A Delsarte–Yudin test of the axes through an extended cyclic code of length 10 and dimension 7 over GF(2) as a ground state of 1/(r² + 2) on ℝP⁹

N = 64 undirected axes in ℝ¹⁰ act as classical particles. Two at an angle θ have the distance r = sin θ. The energy E sums 1/(r² + 2) over all 2016 pairs, and E₀ is its minimum. The candidate is the axes through the sequences of length 9 over GF(2) that obey the linear recurrence with characteristic polynomial z⁷ + z⁶ + z⁴ + z³ + z + 1, each followed by its sum, with each symbol replaced by ±1 and the whole vector normalized.

Bounds are rounded outwards (lower ones down, upper ones up). Unlike other decimals, differences from a bound (also as percentages) use its printed value.

Words that differ in w places have the inner product 1 − (1/5)w. The code is linear, and listing it gives each word's partners as 9 at w = 2, 54 at w = 4, 54 at w = 6, 9 at w = 8, 1 at w = 10. Opposite points share an axis, so the counts at ± each inner product are added and halved.

With t = cos²θ, a pair has f(t) = 1/(3 − t). The zonal polynomials of ℝP⁹ are P₁ = (10t − 1)/9, P₂ = (56t² − 24t + 1)/33, P₃ = (1344t³ − 1120t² + 210t − 5)/429, … Decimals are calculated from unrounded values, and then rounded.
t | partners n | f | P₁ | P₂ | P₃
1/25 | 54 | 25/74 | −1/15 | 27/6875 | 8823/2234375
9/25 | 9 | 25/66 | 13/45 | −239/20625 | −0.027614
So E/N = ½ Σ n f = 17625/1628. The candidate's structure factors S_k = 1 + Σ n P_k are S₁ = 0, S₂ = 7616/6875, S₃ = 431104/446875, so it's a 1-design. Any configuration's S_k are sums of squares, and for h = Σ c_k P_k,
2E/N = 64c₀ − h(1) + Σ n (f − h) + Σ_(k≥1) c_k S_k.
A bound needs h ≤ f and c₁, c₂, … ≥ 0.

Interpolating f at its own 1/25, 1/25, 9/25, 9/25 gives Newton coefficients 25/74, 625/5476, 15625/361416, 0.01637603, and h = 0.3454965 + 0.1169133 P₁ + 0.02927216 P₂ + 0.005227171 P₃. It proves E₀/N ≥ 10.8074, and misses the candidate by (c₂S₂ + c₃S₃)/2 ≈ 0.019.

In an ideal 2-design, the 63 partners would have Σt = 27/5, Σt² = 3/5. Radau quadrature puts them at 0 and the root of 9t − 1, with weights 14.4, 48.6. The divided differences of f at 0, 1/9, 1/9 are
order 0: 1/3, 9/26, 9/26
order 1: 3/26, 81/676
order 2: 27/676
Newton's products expand as
t = 1/10 + (9/10) P₁
t(t − 1/9) = 1/72 + (2/7) P₁ + (33/56) P₂
So h = 28021/81120 + (2727/23660) P₁ + (891/37856) P₂. The slack f − h = (27/676)t(t − 1/9)²/(3 − t) is nonnegative on [0, 1). Hence E₀/N ≥ (64c₀ − h(1))/2 = (64 × 28021/81120 − 491/1014)/2, and
10.8115 ≤ E₀/N ≤ 10.8262.

These bounds differ by 0.0147, which is 26% of the 0.0571 saved over random positions. Of the slack, 0.5% comes from t = 1/25, 10.4% from t = 9/25 and 89.1% from S₂. The candidate is not a ground state: numerical descent reaches a verified E/N ≤ 10.8120, which is below the candidate's E/N by 0.0142, or 97% of the gap. So 10.8115 ≤ E₀/N ≤ 10.8120.

Lower degrees give 10.808 (degree 1, contacts at 0.086).